CH₃ torsion in 2-fluoro-4-methylthiophene: the A–E splitting

The CH₃ group of 2-fluoro-4-methylthiophene (SMILES Cc1csc(F)c1) turns about its C–C bond. In cm⁻¹, on 2π-periodic functions,

H = −5.42 d²/dφ² + V, V = 313(1 − cos 3φ)/2 − 10(1 − cos 6φ)/2.

V was fitted to MP2/def2-TZVP energies along a relaxed scan, and F = 5.42 comes from the reduced moment of inertia; the rounded numbers define H.

H mixes the waves exp(imφ) only within a class of m modulo 3. Let E_A and E_E be the lowest levels for m ≡ 0 and m ≡ 1, and bound δ = E_E − E_A. All claims are about this model, not about experiment.

Bounds, including derived ones, are rounded outwards (lower ones down, upper ones up). Widths, ratios and the difference of two Ritz values come from the printed numbers.

With c = cos 3φ, V = 146.5 − 156.5c + 10c² ≥ 0. The positive function exp(bc) has local energy Hψ/ψ = V + 48.78(bc − b²(1 − c²)). At b = 1.07 that is 90.65178 − 104.3054c + 65.84822c², least at c = 0.792, so by Barta's inequality both levels are at least 49.34.

In plane waves the diagonal is 5.42m² + 151.5, and m is coupled to m ± 3 by −78.25 and to m ± 6 by 2.5. For E_E keep the 3 waves m = −2, 1, 4, whose diagonal entries are 173.18, 156.92, 238.22. The lowest eigenvector of this block is about (0.549, 0.764, 0.339), and gives E_E ≤ 66.0.

Since V ≥ 0 and E_E ≤ 66, on the omitted waves H − E_E is at least the diagonal matrix 5.42m² − 66, which is 69.5 at m = −5, 199.58 at m = 7, 280.88 at m = −8 and 476 at m = 10, and larger beyond. Eliminating them (a Schur complement) therefore takes at most Σₘ H_am H_mb/(5.42m² − 66) from the block, as a matrix in a and b. The corners lose 78.25²/69.5 + 2.5²/280.88 = 88.124 at m = −2 and 78.25²/199.58 + 2.5²/476 = 30.693 at m = 4; the off-diagonal entries beside them lose −2.81 and −0.980, and the diagonal loses 0.121 at m = 1. With 27.5 subtracted from its diagonal, the lowered block has the positive pivots 57.56, 30.43, 0.00016. So E_E ≥ 27.5.

Keeping more waves of least |m| in each class gives:

waves | E_A | E_E | δ | width/final δ | time
1 | ≤ 151.5 | ≤ 157.0 | no bound | – | 2 ms
3 | [45.2, 63.6] | [27.5, 66.0] | [−37, 21] | 1600 | 8 ms
5 | [55.48, 55.85] | [55.36, 56.12] | [−0.5, 0.7] | 32 | 20 ms
7 | [55.5887, 55.5911] | [55.6249, 55.6324] | [0.0338, 0.0437] | 0.27 | 30 ms
9 | [55.5891352, 55.5891386] | [55.626440, 55.626460] | [0.037301, 0.037325] | 0.00064 | 50 ms
11 | [55.58913567, 55.58913568] | [55.62644307, 55.62644309] | [0.03730739, 0.03730742] | 8.0×10⁻⁷ | 70 ms

With 1 wave the omitted floor, 48.78 at |m| = 3, is not above the rounded upper bound 151.5, so E_A has no Schur bound. Barta's bound misses E_A by 6.2, or 170 times δ, and the Schur bound overtakes it with 5 waves. The two levels' brackets separate with 7 waves. The difference of two Ritz values is no bound: with 5 waves it is 0.27. For 2-fluoro-4-methylthiophene the splitting is 1.1184 to 1.1185 GHz, 0.00688 of the free rotor's value 5.42 cm⁻¹.

Changing one thing at a time:

change | waves | E_A | δ | lower end/0.03730739
CD₃ (F = 2.78) | 13 | [40.309, 40.310] | [0.0006332, 0.0006333] | 0.0170
CT₃ (F = 1.9) | 15 | [33.486, 33.487] | [3.187×10⁻⁵, 3.188×10⁻⁵] | 0.000854
cos 6φ term dropped | 11 | [58.531, 58.532] | [0.0339841, 0.0339846] | 0.911
coefficient 313 lowered to 270 | 9 | [50.998, 50.999] | [0.06811, 0.06812] | 1.83
coefficient 313 raised to 360 | 11 | [60.233, 60.234] | [0.02002, 0.02003] | 0.537

Without the term in cos 6φ H is Mathieu's operator with q = 313/48.78 ≈ 6.41656. The deep-well formula 292.68·√(2/π)·q^(3/4)·exp(−4√q) gives 0.03744, which is 1.10 times the certified 0.0339841.

Gaps and ratios use the printed bounds unless stated. Intermediate decimals and uncertified values are each rounded from full precision. The final splitting is the row with 11 waves.